Certifying the spin gap of a seven-site cluster with 11 bonds in the Hubbard model

The seven sites have one orbital each, and the 11 bonds are 1–2–3–4–5, 6–7, 1–3, 1–5, 1–6, 1–7, 4–6 and 4–7. The Hamiltonian is H = −t Σ hᵢⱼ + U Σ nᵢ↑nᵢ↓, where hᵢⱼ = Σσ (c†ᵢσ cⱼσ + h.c.) hops along a bond. Here t = 1 and U = 4, so energies are in units of t.

For six electrons in this finite lattice model, E(S) is the lowest energy with total spin S. Which spin lies lowest, and by how much?

Bounds are rounded outwards (lower ones down, upper ones up). Gaps and percentages come from the rounded numbers.

The one-electron levels are −3.344, −1.159, −0.327, 0, 1, 1.197 and 2.634, so six free electrons close a shell below a gap of 0.327. Site by site, the frontier orbitals are (0.18, 0.19, −0.12, −0.41, −0.71, 0.35, 0.35) at −0.327 and (0.50, 0, −0.50, −0.50, 0.50, 0, 0) at 0.

S | multiplets | free electrons | E(S) ≤ (numerical eigenvector)
0 | 490 | −9.66 | −6.435
1 | 588 | −9.33 | −6.349
2 | 140 | −7.17 | −5.013
3 | 7 | −2.63 | −2.633

The trial states suggest Δ = E(1) − E(0) ≈ 0.086, but a positive lower bound on Δ needs a lower bound on E(1) above −6.435. We minimize ⟨H⟩ over moments for which ⟨A†B⟩ is a positive semidefinite matrix, and verify the dual solution in interval arithmetic. The sector enters as ⟨A†Z⟩ = 0 for Z = Σnᵢ − 6 and the total Sᶻ − S and S⁺, which annihilate a multiplet's top state. Moments are averaged over the symmetry (6↔7). Rung 0 draws A and B from 1, cᵢσ, nᵢ, nᵢ↑nᵢ↓, cᵢ↑cᵢ↓ and the spins Sᵢ, and each later rung adds a family, all together with adjoints, spin-rotated images and i ↔ j.

rung | added | moments | seconds | E(0) ≥ | E(1) ≥ | Δ ≥ | Δ ≤
0 | – | 123 and 223 | 0.08 | −9.653 | −9.334 | −2.899 | 3.304
1 | nᵢ↓cᵢ↑ on the 7 sites | 170 and 317 | 0.09 | −7.212 | −6.889 | −0.454 | 0.863
2 | Sᶻᵢcⱼ↑ + S⁻ᵢcⱼ↓ on the 11 bonds | 429 and 888 | 0.6 | −6.664 | −6.514 | −0.079 | 0.315
3 | Sᶻᵢcₖ↑ + S⁻ᵢcₖ↓ on the 10 pairs i, k two bonds apart | 755 and 1687 | 3.5 | −6.579 | −6.454 | −0.019 | 0.230
4 | c†ⱼ↓cᵢ↑cᵢ↓ on the 11 bonds | 1216 and 2706 | 10 | −6.558 | −6.431 | 0.004 | 0.209
5 | c†ᵢσ cⱼσ′ and cᵢσ cⱼσ′ on the 11 bonds | 1337 and 3070 | 13 | −6.539 | −6.404 | 0.031 | 0.190
6 | nᵢcⱼ↑ on the 11 bonds | 1881 and 4227 | 32 | −6.510 | −6.382 | 0.053 | 0.161

Rung 4 is the first to prove Δ > 0, and the last bracket is 126% as wide as the expected gap. For the other spins, rung 1 without the condition on S⁺ gives E(S) ≥ −5.514 for all S ≥ 2. So the ground state is a singlet, and these bounds put every other spin at least 0.053 higher. Here the sectors are small enough for verified Cholesky factorizations of H − E. With the numerical eigenvectors they give −6.4351 ≤ E(0) ≤ −6.4350 and −6.3497 ≤ E(1) ≤ −6.3496, so 0.0853 ≤ Δ ≤ 0.0855. The differences of each rung's two lower bounds, 0.323, 0.150, 0.125, 0.127, 0.135 and 0.128 from rung 1 on, are only estimates. At rung 3, a rotation-invariant mixture with only ⟨S²⟩ ≥ 2 has 755 moments and gives E(1) ≥ −6.516, a loss of 0.062. Keeping Sᶻ = 1 but dropping the condition on S⁺ gives −6.454, with no loss at these digits.

Some uncertified moments at rung 6, beside the symmetry-averaged trial states', are:

moment | S = 0, optimum | S = 0, trial | S = 1, optimum | S = 1, trial
⟨Sᶻ₁⟩ | 0.000 | 0.000 | 0.147 | 0.158
⟨Sᶻ₂⟩ | 0.000 | 0.000 | −0.025 | −0.037
⟨Sᶻ₃⟩ | 0.000 | 0.000 | 0.124 | 0.119
⟨Sᶻ₄⟩ | 0.000 | 0.000 | 0.290 | 0.305
⟨Sᶻ₅⟩ | 0.000 | 0.000 | 0.425 | 0.429
⟨Sᶻ₆⟩ | 0.000 | 0.000 | 0.020 | 0.013
⟨h₁₂⟩ | 0.982 | 0.987 | 0.949 | 0.942
⟨h₁₃⟩ | 0.722 | 0.756 | 0.588 | 0.591
⟨h₁₅⟩ | 0.315 | 0.226 | 0.563 | 0.554
⟨h₁₆⟩ | 0.694 | 0.719 | 0.630 | 0.632
⟨h₂₃⟩ | 1.187 | 1.232 | 1.218 | 1.253
⟨h₃₄⟩ | 0.529 | 0.485 | 0.598 | 0.579
⟨h₄₅⟩ | 0.834 | 0.876 | 0.401 | 0.389
⟨h₄₆⟩ | 0.526 | 0.501 | 0.661 | 0.660
electrons per orbital at −1.159 | 1.771 | 1.793 | 1.764 | 1.781
electrons per orbital at −0.327 | 1.317 | 1.348 | 1.018 | 1.013
electrons per orbital at 0.000 | 0.661 | 0.614 | 0.982 | 0.986
electrons per orbital at 1.000 | 0.144 | 0.135 | 0.134 | 0.122

For other values of U the first rungs give these lower bounds on Δ.

U | E(0) ≤ | E(1) ≤ | difference | rung 1 | rung 2 | rung 3
−8 | −27.155 | −21.930 | 5.225 | 4.029 | 4.374 | 4.578
−2 | −12.953 | −11.805 | 1.148 | 0.839 | 0.927 | 1.028
1 | −8.513 | −8.349 | 0.164 | 0.091 | 0.135 | 0.148
2 | −7.645 | −7.536 | 0.109 | −0.120 | 0.033 | 0.065
8 | −5.143 | −5.093 | 0.050 | −0.816 | −0.217 | −0.120
16 | −4.152 | −4.181 | −0.029 | −1.039 | −0.336 | −0.217